Two electrons in BeH₂⁴⁺, with neighbouring nuclei 0.4 bohr apart

Nuclei of charges 4, 1 and 1 are fixed with the last two 0.4 bohr from the first, at 120°. In atomic units and in the continuum, an electron has h = −∇²/2 − Σ Zₖ/rₖ. Bound the lowest level E of H = h₁ + h₂ + 1/r₁₂.

Final and intermediate bounds are rounded outwards (lower ones down, upper ones up). Gaps come from the printed bounds.

1. The united atom. Sharing the kinetic energy and the repulsion as 2/3, 1/6, 1/6 makes H an average of ions of charge 6. Their bare ground state has ⟨r₁₂⟩ = 35/96, so Bazley's projection gives E ≥ −36 + min(96/35, 27/2) = −1164/35 ≥ −33.26.

2. The two lowest levels e₁ and e₂ of h. With K = (κ² − ∇²)/2, each 1/rₖ is K/κ on e^(−κrₖ) and at most K/(2κ) on its K-orthogonal complement (Coulomb Sturmians). In K's inner product their normalized overlap is S = (1 + κd)e^(−κd) at distance d. So h's nth level is at least −κ²/2 if Σ Zₖ + λₙ ≤ 2κ, where λₙ is the nth largest eigenvalue of SₖₗZₗ.
At κ = 5.19, S is at most 0.3859 (d = 0.4) and 0.1262 (d = 0.4√3), and λ₁ is at most the largest row sum with the weights 1, 0.48, 0.48:
nucleus 1: 4 + 0.96·0.3859 ≤ 4.371
nuclei 2 and 3: 1 + (4·0.3859 + 0.48·0.1262)/0.48 ≤ 4.343
As 6 + 4.371 ≤ 2·5.19, e₁ ≥ −5.19²/2 ≥ −13.47.
At κ = 3.65, S, rounded up by less than 0.001, is 0.572 and 0.282, and by interlacing λ₂ is at most the largest absolute row sum after removing nucleus 1:
nuclei 2 and 3: 1 + 0.282 = 1.282
As 6 + 1.282 ≤ 2·3.65, e₂ ≥ −6.67. Without repulsion, E ≥ −2·13.47 = −26.94.

3. Projecting on the unknown orbital. With Δ = e₂ − e₁, the dipole sum rule limits each coordinate's variance in h's ground state to 1/(2Δ), so ⟨r₁₂⟩ ≤ √(3/Δ) for two electrons in it. Bazley's bound 2e₁ + min(√(Δ/3), Δ) rises with both levels, so their lower bounds may stand in.
E ≥ −2·13.47 + min(√(6.8/3), 6.8) ≥ −25.44.

4. A trial state. Put both electrons in e^(−s) at nucleus 1, with s = 4r. Its kinetic energy is (1/2)·4², its self-repulsion is (5/8)·4, and its potential is 4·v(s), with v = 1/s − (1/s + 1)e^(−2s).
Charge 4 at the centre: v = 1.
Charge 2 at distance 0.4: s = 1.6 and v ≥ 0.55876.
So E ≤ 4² − 8·(4 + 2·0.55876) + (5/8)·4 ≤ −22.44.

Result: −25.44 ≤ E ≤ −22.44. Relative to the trial state's total binding, 22.44, the gaps are 48.2% (united atom), 20.1% (no repulsion) and 13.4% (sum rule). A Gaussian basis gives e₁ ≈ −12.64 and e₂ ≈ −4.73 (uncertified), with which step 3 would give −23.66. Every triplet lies above −13.47 − 6.67 = −20.14, so at least 2.3 above E.

Second case. Nuclei of charges 4, 1 and 1 are fixed with the last two 0.6 bohr from the first, at 120°.

1. The united atom. As in the last case.

2. The two lowest levels e₁ and e₂ of h.
At κ = 5.07, S is at most 0.1930 (d = 0.6) and 0.0323 (d = 0.6√3), and λ₁ is at most the largest row sum with the weights 1, 0.25, 0.25:
nucleus 1: 4 + 0.5·0.1930 ≤ 4.097
nuclei 2 and 3: 1 + (4·0.1930 + 0.25·0.0323)/0.25 ≤ 4.121
As 6 + 4.121 ≤ 2·5.07, e₁ ≥ −5.07²/2 ≥ −12.86.
At κ = 3.56, S, rounded up by less than 0.001, is 0.371 and 0.117, and by interlacing λ₂ is at most the largest absolute row sum after removing nucleus 1:
nuclei 2 and 3: 1 + 0.117 = 1.117
As 6 + 1.117 ≤ 2·3.56, e₂ ≥ −6.34. Without repulsion, E ≥ −2·12.86 = −25.72.

3. Projecting on the unknown orbital.
E ≥ −2·12.86 + min(√(6.52/3), 6.52) ≥ −24.25.

4. A trial state. Put both electrons in e^(−s) at nucleus 1, with s = 3.8r. Its kinetic energy is (1/2)·3.8², its self-repulsion is (5/8)·3.8, and its potential is 3.8·v(s), with v = 1/s − (1/s + 1)e^(−2s).
Charge 4 at the centre: v = 1.
Charge 2 at distance 0.6: s = 2.28 and v ≥ 0.42354.
So E ≤ 3.8² − 7.6·(4 + 2·0.42354) + (5/8)·3.8 ≤ −20.02.

Result: −24.25 ≤ E ≤ −20.02. Relative to the trial state's total binding, 20.02, the gaps are 66.1% (united atom), 28.5% (no repulsion) and 21.1% (sum rule). A Gaussian basis gives e₁ ≈ −11.30 and e₂ ≈ −4.61 (uncertified), with which step 3 would give −21.11. Every triplet lies above −12.86 − 6.34 = −19.2, so at least 0.82 above E.

Third case. Nuclei of charges 4, 1 and 1 are fixed with the last two 0.8 bohr from the first, at 120°.

1. The united atom. As in the last case.

2. The two lowest levels e₁ and e₂ of h.
At κ = 5.02, S is at most 0.0905 (d = 0.8) and 0.0076 (d = 0.8√3), and λ₁ is at most the largest row sum with the weights 1, 0.12, 0.12:
nucleus 1: 4 + 0.24·0.0905 ≤ 4.022
nuclei 2 and 3: 1 + (4·0.0905 + 0.12·0.0076)/0.12 ≤ 4.025
As 6 + 4.025 ≤ 2·5.02, e₁ ≥ −5.02²/2 ≥ −12.61.
At κ = 3.53, S, rounded up by less than 0.001, is 0.228 and 0.045, and by interlacing λ₂ is at most the largest absolute row sum after removing nucleus 1:
nuclei 2 and 3: 1 + 0.045 = 1.045
As 6 + 1.045 ≤ 2·3.53, e₂ ≥ −6.24. Without repulsion, E ≥ −2·12.61 = −25.22.

3. Projecting on the unknown orbital.
E ≥ −2·12.61 + min(√(6.37/3), 6.37) ≥ −23.77.

4. A trial state. Put both electrons in e^(−s) at nucleus 1, with s = 3.7r. Its kinetic energy is (1/2)·3.7², its self-repulsion is (5/8)·3.7, and its potential is 3.7·v(s), with v = 1/s − (1/s + 1)e^(−2s).
Charge 4 at the centre: v = 1.
Charge 2 at distance 0.8: s = 2.96 and v ≥ 0.33424.
So E ≤ 3.7² − 7.4·(4 + 2·0.33424) + (5/8)·3.7 ≤ −18.54.

Result: −23.77 ≤ E ≤ −18.54. Relative to the trial state's total binding, 18.54, the gaps are 79.4% (united atom), 36.0% (no repulsion) and 28.2% (sum rule). A Gaussian basis gives e₁ ≈ −10.51 and e₂ ≈ −4.38 (uncertified), with which step 3 would give −19.59.